Moment hierarchy for the spin-1/2 Heisenberg model on the J₁–J₂–J₃ square lattice, J = (1, 0.8, 0.8)

Spins 1/2 sit on the infinite J₁–J₂–J₃ square lattice. Its 2D cell has one site (A), and A(1,0) is A shifted by (1,0) cells. Each cell's six bonds form three symmetry classes:
class 1, J₁ = 1: A–A(1,0), A–A(0,1) (first neighbours, making a connected net)
class 2, J₂ = 0.8: A–A(1,1), A–A(1,−1) (second neighbours, making separate nets)
class 3, J₃ = 0.8: A–A(2,0), A–A(0,2) (third neighbours, making separate nets)
H = Σ J Sᵢ·Sⱼ counts each bond once, with ħ = 1. Bound the ground-state energy per site, e.

Bounds and proved ranges are rounded outwards (lower ends down, upper ends up). Gaps and percentages come from the printed numbers.

Let c₁, c₂, c₃ be the means of ⟨S·S⟩ over each class. Then e = 2c₁ + 1.6 c₂ + 1.6 c₃. Adding angular momenta shows 4c₃ ≥ −3/2 on a four-arm star (A, A(2,0), A(−2,0), A(0,2), A(0,−2)), 2c₁ + c₃ ≥ −3/4 on a triangle (A, A(1,0), A(−1,0)) and 4c₁ + 4c₂ + 2c₃ ≥ −3/2 on a 5-site simplex (A, A(1,0), A(−1,0), A(0,1), A(0,−1)). Multiplying by 0.15, 0.2 and 0.4 and summing gives e ≥ −0.9750.

Any state bounds e from above. These repeat a unit along the given cell vectors, perhaps with commuting or disjoint gates on top, so that interval arithmetic can evaluate them on the infinite lattice.
optimized unit | repeated by | e ≤
seven unentangled spins | (3,−4) (1,1) | −0.4518
seven spins with 42 commuting gates exp(−iθSᶻSᶻ), one a bond, in local axes | (3,−4) (1,1) | −0.5783
one 14-site cluster | (3,4) (2,−2) | −0.5415
one 16-site cluster joined by four 4-site gates | (4,0) (1,4) | −0.5635

The matrix ⟨P†Q⟩ over any list of operators is positive semidefinite in every state. A ground state averaged over symmetries keeps its energy, so entries can be equated under translations and 8 point operations, and many vanish or coincide by spin symmetries and time reversal. Optimizing over the remaining entries, or moments, is a semidefinite program, whose dual certificate is verified in interval arithmetic. The list is centred on A, with 1 included, and reach is the sum of an operator's sites' distances from the centre, in bonds. For example, with A, A(1,0), A(1,1) as sites 0 to 2, the matrix's real part, summed over components, includes
P \ Q | S₀ | S₁ | S₂ | iS₀×S₁ | iS₀×S₂
S₀ | 3/4 | c₁ | c₂ | −c₁ | −c₂
S₁ | c₁ | 3/4 | c₁ | c₁ | 0
S₂ | c₂ | c₁ | 3/4 | 0 | c₂
iS₀×S₁ | −c₁ | c₁ | 0 | 3/8 − (1/2)c₁ | (1/2)c₁
iS₀×S₂ | −c₂ | 0 | c₂ | (1/2)c₁ | 3/8 − (1/2)c₂

rung | operators added (how many) | moments | e ≥ | relative gap to −0.5783 | uncertified c₁, c₂, c₃ | seconds
1 | Sᵢ to reach 1 (13) | 8 | −1.3563 | 135% | −0.16, 0.03, −0.68 | <0.1
2 | Sᵢ to reach 3 (85) | 48 | −1.3563 | 135% | −0.16, 0.03, −0.68 | <0.1
3 | Sᵢ·Sⱼ on bonds to reach 2 (42) | 102 | −0.9498 | 64% | −0.13, −0.004, −0.42 | 0.1
4 | Sᵢ×Sⱼ on bonds to reach 3 (114) | 429 | −0.7027 | 22% | −0.11, −0.02, −0.28 | 0.6
5 | rank-2 SᵢSⱼ on bonds to reach 2 (42) | 429 | −0.7027 | 22% | −0.11, −0.02, −0.28 | 0.7
6 | products of spins two steps apart to reach 2 (192) | 1188 | −0.6897 | 19% | −0.11, −0.02, −0.28 | 3
7 | Sᵢ to reach 5 (221); Sᵢ·Sⱼ on bonds to reach 6 (410); Sᵢ×Sⱼ on bonds to reach 4 (178); rank-2 SᵢSⱼ on bonds to reach 6 (410) | 5222 | −0.6818 | 18% | −0.11, −0.02, −0.28 | 110
Rank 2 is the symmetric traceless part of the tensor product, and pairs two steps apart get all three products. The levels of a four-arm star require 4c₃ ≥ −1.5, but rungs 1, 2 and 3 have −2.72, −2.72 and −1.68. Rung 4 has −1.12. Here and below, a list inherits the bound of any list that it contains, where that is higher than its own solve gave.

Starting from rung 6's −0.6897, each group of operators is either dropped or extended by one shell, and the extensions' gains were used to choose rung 7:
operators | e ≥ if dropped | next reach (how many) | moments | e ≥ if extended
Sᵢ | −0.7156 | 4 (145) | 1220 | −0.6845
Sᵢ·Sⱼ on bonds | −0.6898 | 3 (114) | 1456 | −0.6897
Sᵢ×Sⱼ on bonds | −0.7100 | 4 (178) | 1736 | −0.6894
rank-2 SᵢSⱼ on bonds | −0.6897 | 3 (114) | 1456 | −0.6897
products of spins two steps apart | −0.7027 | 3 (576) | 2653 | −0.6894
Dropping Sᵢ costs most, 0.0259 or 23% of that rung's gap. Of the extensions that were run, that of Sᵢ gains most, 0.0052 or 4.7% of that rung's gap. Adding Sᵢ·Sⱼ on bonds gained 0.4065 at first, but only 0.0001 of that is lost by dropping them now.

Rung 7 raises the −0.9750 worked out above to −0.6818, with a separate certificate that isn't printed. So −0.6818 ≤ e ≤ −0.5783, which is 0.1265 to 0.2300 below the unentangled state's −0.4518. Diagonalizing 17 sites with periods (4,3) (3,−2) gives an uncertified −0.5992. Minimizing and maximizing a mean under rung 6 and e ≤ −0.5783 bounds it too.
symmetry-averaged mean | rung 7, uncertified | best trial state | proved range
c₁ | −0.106 | −0.072 | −0.243 to 0.007
c₂ | −0.018 | −0.004 | −0.171 to 0.072
c₃ | −0.276 | −0.268 | −0.354 to −0.059
S·S on A–A(2,1) (2 steps) | 0.063 | not run | −0.024 to 0.128
S·S on A–A(2,2) (2 steps) | 0.144 | not run | −0.132 to 0.246
S·S on A–A(3,2) (3 steps) | −0.110 | not run | −0.271 to 0.116 (valid, but the solve stopped short)
S·S on A–A(4,1) (3 steps) | −0.035 | not run | not run
S·S on A–A(4,3) (4 steps) | 0.084 | not run | not run

At other values of the spin S, rung 6 and a state with commuting gates, its repeating unit and angles chosen afresh for each row, give these bounds, beside the rung's uncertified means, all divided by S²:
S | e/S² ≥ | e/S² ≤ | relative gap | c₁ | c₂ | c₃ | S·S on A–A(2,1)
1 | −2.2769 | −2.0574 | 11% | −0.31 | −0.02 | −1.01 | 0.23
3/2 | −2.1176 | −1.9733 | 7.3% | −0.28 | 0.003 | −0.98 | 0.22
2 | −2.0388 | −1.9315 | 5.6% | −0.26 | 0.01 | −0.96 | 0.21
5/2 | −1.9919 | −1.9065 | 4.5% | −0.25 | 0.02 | −0.95 | 0.21
3 | −1.9609 | −1.8899 | 3.8% | −0.24 | 0.02 | −0.95 | 0.20